Consistent marginals for the spin-½ compass dimerized J₁–J₂ chain with off-diagonal exchange

Each cell n ∈ ℤ has spins aₙ and bₙ of length ½ (ħ = 1), and

H = Σₙ [aˣₙbˣₙ + 0.25 bᶻₙaᶻₙ₊₁ + 2 (aʸₙaʸₙ₊₁ + bʸₙbʸₙ₊₁) + aᶻₙbˣₙ + aˣₙbᶻₙ].

Bound the ground-state energy per cell, e, by requiring a cluster's density matrix to look translation invariant.

Gaps and percentages come from the printed, rounded numbers, unless stated otherwise.

On the consecutive sites a₁, b₁, a₂, b₂, a₃ (written a₁…a₃), sharing each term equally among its copies gives

K = (1/2) (aˣ₁bˣ₁ + aˣ₂bˣ₂ + aᶻ₁bˣ₁ + aˣ₁bᶻ₁ + aᶻ₂bˣ₂ + aˣ₂bᶻ₂) + (1/8) (bᶻ₁aᶻ₂ + bᶻ₂aᶻ₃) + aʸ₁aʸ₂ + aʸ₂aʸ₃ + 2 bʸ₁bʸ₂,

whose translates add up to H. The lowest of the 32 levels of K is −1.101832. So e ≥ −1.10184 (bounds are verified and rounded outwards). Averaged over translations, the true state has the same reduced density matrix (marginal) on a₁b₁a₂ and a₂b₂a₃, and minimizing ⟨K⟩ under that condition raises the bound to −1.09941. To see what matters, each row below requires one more operator to have the same mean on all its copies in the cluster. Each was picked for its gain and simplicity, from up to 13 tried at that step.

operator | copies' means in the previous optimal density matrix | e ≥ | part of the full gain so far | lost if only this row is dropped (from unrounded values)
aᶻₙbˣₙ + aˣₙbᶻₙ | −0.188, −0.155 | −1.10055 | 53% | 71%
aˣₙbˣₙ | −0.050, −0.036 | −1.09991 | 79% | 27%
bˣₙaˣₙ₊₁ | −0.002, −0.009 | −1.09981 | 84% | 8%
bᶻₙaˣₙ₊₁ | −0.004, 0.0003 | −1.09976 | 86% | 3%
bᶻₙaᶻₙ₊₁ | −0.012, −0.009 | −1.09975 | 86% | 2%
aᶻₙaˣₙ₊₁ | −0.002, −0.006 | −1.09971 | 88% | 2%
bˣₙaᶻₙ₊₁ | −0.003, 0.001 | −1.09967 | 89% | 2%

The multipliers of these conditions add terms that cancel between translates. Rounded, they give the certificate

K′ = 0.4 aˣ₁bˣ₁ + 0.6 aˣ₂bˣ₂ + 0.1 bᶻ₁aᶻ₂ + 0.15 bᶻ₂aᶻ₃ + aʸ₁aʸ₂ + aʸ₂aʸ₃ + 2 bʸ₁bʸ₂ + 0.4 (aᶻ₁bˣ₁ + aˣ₁bᶻ₁) + 0.6 (aᶻ₂bˣ₂ + aˣ₂bᶻ₂) + 0.06 bˣ₁aˣ₂ − 0.06 bˣ₂aˣ₃ − 0.04 bᶻ₁aˣ₂ + 0.04 bᶻ₂aˣ₃ + 0.02 aᶻ₁aˣ₂ − 0.02 aᶻ₂aˣ₃ − 0.02 bˣ₁aᶻ₂ + 0.02 bˣ₂aᶻ₃.

The lowest of the 32 levels of K′ is −1.09969. So e ≥ −1.09969. The last row's −1.09967 uses the multipliers before rounding, and the full −1.09941 uses all the conditions, in separate certificates.

Matrix-product states of bond dimension χ give e ≤ −1.006 (χ = 2), −1.0797 (χ = 4) and −1.0807 (χ = 8 to 32). The best product state found has −1.0000, so the correlation energy is about 0.0807. The table's three lower bounds impose no condition, equal means for the terms of H, and equal marginals. The gap from the third to −1.0807 is given relative to the correlation energy.

best cluster tried of each length | states | no condition | terms of H | marginals | gap | time
a₁…b₂ | 16 | −1.149 | −1.149 | −1.148 | 83% | 0.3 s
a₁…a₃ | 32 | −1.10184 | −1.0999 | −1.09941 | 23% | 0.01 s
b₁…a₄ | 64 | −1.108 | −1.0995 | −1.0994 | 23% | 0.04 s
a₁…a₄ | 128 | −1.096 | −1.0875 | −1.0874 | 8.3% | 0.2 s
a₁…b₄ | 256 | −1.099 | −1.0874 | −1.0874 | 8.3% | 3 s

Hence −1.0874 ≤ e ≤ −1.0807. The lower bound comes from the marginals on a₁…a₄, by a separate certificate that is not printed. On a₁…b₄, operators outside H add nothing to the digits of −1.0874.

uncertified mean (a selection) | optimum on 5 spins | on 8 | trial state
aˣₙbˣₙ | −0.042 | −0.037 | −0.033
bᶻₙaᶻₙ₊₁ | −0.008 | −0.008 | −0.008
aʸₙaʸₙ₊₁ | −0.221 | −0.225 | −0.229
bʸₙbʸₙ₊₁ | −0.221 | −0.225 | −0.229
aᶻₙbˣₙ + aˣₙbᶻₙ | −0.169 | −0.149 | −0.131
bˣₙaˣₙ₊₁ | −0.007 | −0.007 | −0.007
aᶻₙaˣₙ₊₁ | −0.002 | −0.001 | −0.001

The optimum has entropy 1.00 bits on a₁…a₃ but 1.13 on a₁b₁a₂, a drop that no translation-invariant state can have. On a₁…b₄ the drop is 0.92 bits.

With coefficient g on O = aᶻₙbˣₙ + aˣₙbᶻₙ, equal marginals within a₁…a₄ and freshly optimized trial states with χ ≤ 16 give:

g | e ≥ | e ≤ | product state | gap | ⟨O⟩ at the optimum | in the trial state
0.25 | −1.02106 | −1.02059 | −1.00000 | 2.3% | −0.033 | −0.032
0.5 | −1.0337 | −1.0324 | −1.0000 | 4.0% | −0.068 | −0.064
1 | −1.0874 | −1.0807 | −1.0000 | 8.3% | −0.149 | −0.131
1.5 | −1.186 | −1.164 | −1.000 | 13% | −0.242 | −0.208
2 | −1.329 | −1.294 | −1.000 | 12% | −0.326 | −0.330